An exotic atom with one τ⁻ and four π⁻ around a charge 10

One τ⁻ and four π⁻, with masses rounded to 13 and 1, move in the continuum around a fixed point charge, with Coulomb forces alone: H = Σ (pᵢ²/(2mᵢ) − 10/rᵢ) + Σ 1/rᵢⱼ. The π⁻ are bosons. Bound the lowest energy E.

Final and intermediate bounds are rounded outwards (lower ones down, upper ones up). Gaps come from the printed bounds.

1. No repulsion. The 1s orbitals have exponents 130 and 10 and energies −650 and −50, so E ≥ −650 − 4·50 = −850.

2. Pair projections. By Cauchy–Schwarz, 1/rᵢⱼ is at least 1/⟨rᵢⱼ⟩ times the projector on both being in 1s. For 1s exponents a and b, ⟨r⟩ = 3/(2a) + 3/(2b) − (3a² + 7ab + 3b²)/(2(a + b)³). With lengths in units of 1/10:
τ⁻π⁻: ⟨r⟩ = 3/26 + 3/2 − (3·13² + 7·13 + 3·1²)/(2·14³) ≤ 1.506, and 10/1.506 ≥ 6.640
π⁻π⁻: ⟨r⟩ = 35/16 ≤ 2.188, and 10/2.188 ≥ 4.570
Leaving 1s costs at least 487.5 for τ⁻ and 37.5 for π⁻. The projectors commute, so it's enough to list the extra energy by how many of each species stay in 1s:
(1, 4): 4·6.640 + 6·4.570 = 53.98
(1, 3): 37.5 + 3·6.640 + 3·4.570 = 71.13
(0, 4): 487.5 + 6·4.570 = 514.92
In all other cases the excitations alone cost more than the first row. The least is at (1, 4), so E ≥ −850 + 53.98 = −796.02.

3. A trial state. The orbital e^(−ar) has ⟨p²⟩ = a² and ⟨1/r⟩ = a, and repels e^(−br) by ab(a² + 3ab + b²)/(a + b)³. Use e^(−130r) for τ⁻ and e^(−8r) for π⁻.
τ⁻: 130²/26 − 10·130 = −650
π⁻: 8²/2 − 10·8 = −48
τ⁻π⁻: ⟨1/r⟩ = 130·8·(130² + 3·130·8 + 8²)/138³ ≤ 7.948
π⁻π⁻: ⟨1/r⟩ = 5·8/8 = 5
E ≤ −650 − 4·48 + 4·7.948 + 6·5 ≤ −780.20.

Result: −796.02 ≤ E ≤ −780.20. The gap is 22.7% of the trial energy's rise above step 1, 69.8. The trial orbitals correspond to charges of about 10.0 for τ⁻ and 8.00 for π⁻.

Second case. One τ⁻ and four π⁻, with masses rounded to 13 and 1, move in the continuum around a fixed point charge, with Coulomb forces alone: H = Σ (pᵢ²/(2mᵢ) − 12/rᵢ) + Σ 1/rᵢⱼ.

1. No repulsion. The 1s orbitals have exponents 156 and 12 and energies −936 and −72, so E ≥ −936 − 4·72 = −1224.

2. Pair projections. With lengths in units of 1/12:
τ⁻π⁻: ⟨r⟩ = 3/26 + 3/2 − (3·13² + 7·13 + 3·1²)/(2·14³) ≤ 1.506, and 12/1.506 ≥ 7.96
π⁻π⁻: ⟨r⟩ = 35/16 ≤ 2.188, and 12/2.188 ≥ 5.48
Leaving 1s costs at least 702 for τ⁻ and 54 for π⁻.
(1, 4): 4·7.96 + 6·5.48 = 64.72
(1, 3): 54 + 3·7.96 + 3·5.48 = 94.32
(0, 4): 702 + 6·5.48 = 734.88
In all other cases the excitations alone cost more than the first row. The least is at (1, 4), so E ≥ −1224 + 64.72 ≥ −1159.3.

3. A trial state. Use e^(−156r) for τ⁻ and e^(−10r) for π⁻.
τ⁻: 156²/26 − 12·156 = −936
π⁻: 10²/2 − 12·10 = −70
τ⁻π⁻: ⟨1/r⟩ = 156·10·(156² + 3·156·10 + 10²)/166³ ≤ 9.93
π⁻π⁻: ⟨1/r⟩ = 5·10/8 = 6.25
E ≤ −936 − 4·70 + 4·9.93 + 6·6.25 ≤ −1138.7.

Result: −1159.3 ≤ E ≤ −1138.7. The gap is 24.2% of the trial energy's rise above step 1, 85.3. The trial orbitals correspond to charges of about 12.0 for τ⁻ and 10.0 for π⁻.

Third case. Two τ⁻ and three π⁻, with masses rounded to 13 and 1, move in the continuum around a fixed point charge, with Coulomb forces alone: H = Σ (pᵢ²/(2mᵢ) − 8/rᵢ) + Σ 1/rᵢⱼ. The τ⁻ are spin-½ fermions.

1. No repulsion. The 1s orbitals have exponents 104 and 8 and energies −416 and −32, so E ≥ −2·416 − 3·32 = −928.

2. Pair projections. With lengths in units of 1/8:
τ⁻τ⁻: ⟨r⟩ = 35/(16·13) ≤ 0.1683, and 8/0.1683 ≥ 47.53
τ⁻π⁻: ⟨r⟩ = 3/26 + 3/2 − (3·13² + 7·13 + 3·1²)/(2·14³) ≤ 1.506, and 8/1.506 ≥ 5.31
π⁻π⁻: ⟨r⟩ = 35/16 ≤ 2.188, and 8/2.188 ≥ 3.65
Leaving 1s costs at least 312 for τ⁻ and 24 for π⁻.
(2, 3): 47.53 + 6·5.31 + 3·3.65 = 90.34
(2, 2): 24 + 47.53 + 4·5.31 + 3.65 = 96.42
(2, 1): 2·24 + 47.53 + 2·5.31 = 106.15
(2, 0): 3·24 + 47.53 = 119.53
(1, 3): 312 + 3·5.31 + 3·3.65 = 338.88
In all other cases the excitations alone cost more than the first row. The least is at (2, 3), so E ≥ −928 + 90.34 ≥ −837.7.

3. A trial state. Use e^(−100r) for τ⁻ and e^(−5r) for π⁻, with opposite spins for the two τ⁻.
τ⁻: 100²/26 − 8·100 ≤ −415.3
π⁻: 5²/2 − 8·5 = −27.5
τ⁻τ⁻: ⟨1/r⟩ = 5·100/8 = 62.5
τ⁻π⁻: ⟨1/r⟩ = 100·5·(100² + 3·100·5 + 5²)/105³ ≤ 4.98
π⁻π⁻: ⟨1/r⟩ = 5·5/8 ≤ 3.13
E ≤ −2·415.3 − 3·27.5 + 62.5 + 6·4.98 + 3·3.13 ≤ −811.3.

Result: −837.7 ≤ E ≤ −811.3. The gap is 22.6% of the trial energy's rise above step 1, 116.7. The trial orbitals correspond to charges of about 7.69 for τ⁻ and 5.00 for π⁻.

Fourth case. Two τ⁻ and three π⁻, with masses rounded to 13 and 1, move in the continuum around a fixed point charge, with Coulomb forces alone: H = Σ (pᵢ²/(2mᵢ) − 10/rᵢ) + Σ 1/rᵢⱼ. The τ⁻ are spin-½ fermions.

1. No repulsion. The 1s orbitals have exponents 130 and 10 and energies −650 and −50, so E ≥ −2·650 − 3·50 = −1450.

2. Pair projections. With lengths in units of 1/10:
τ⁻τ⁻: ⟨r⟩ = 35/(16·13) ≤ 0.1683, and 10/0.1683 ≥ 59.41
τ⁻π⁻: ⟨r⟩ = 3/26 + 3/2 − (3·13² + 7·13 + 3·1²)/(2·14³) ≤ 1.506, and 10/1.506 ≥ 6.64
π⁻π⁻: ⟨r⟩ = 35/16 ≤ 2.188, and 10/2.188 ≥ 4.57
Leaving 1s costs at least 487.5 for τ⁻ and 37.5 for π⁻.
(2, 3): 59.41 + 6·6.64 + 3·4.57 = 112.96
(2, 2): 37.5 + 59.41 + 4·6.64 + 4.57 = 128.04
(2, 1): 2·37.5 + 59.41 + 2·6.64 = 147.69
(2, 0): 3·37.5 + 59.41 = 171.91
(1, 3): 487.5 + 3·6.64 + 3·4.57 = 521.13
In all other cases the excitations alone cost more than the first row. The least is at (2, 3), so E ≥ −1450 + 112.96 ≥ −1337.1.

3. A trial state. Use e^(−126r) for τ⁻ and e^(−7r) for π⁻, with opposite spins for the two τ⁻.
τ⁻: 126²/26 − 10·126 ≤ −649.3
π⁻: 7²/2 − 10·7 = −45.5
τ⁻τ⁻: ⟨1/r⟩ = 5·126/8 = 78.75
τ⁻π⁻: ⟨1/r⟩ = 126·7·(126² + 3·126·7 + 7²)/133³ ≤ 6.97
π⁻π⁻: ⟨1/r⟩ = 5·7/8 ≤ 4.38
E ≤ −2·649.3 − 3·45.5 + 78.75 + 6·6.97 + 3·4.38 ≤ −1301.3.

Result: −1337.1 ≤ E ≤ −1301.3. The gap is 24.1% of the trial energy's rise above step 1, 148.7. The trial orbitals correspond to charges of about 9.69 for τ⁻ and 7.00 for π⁻.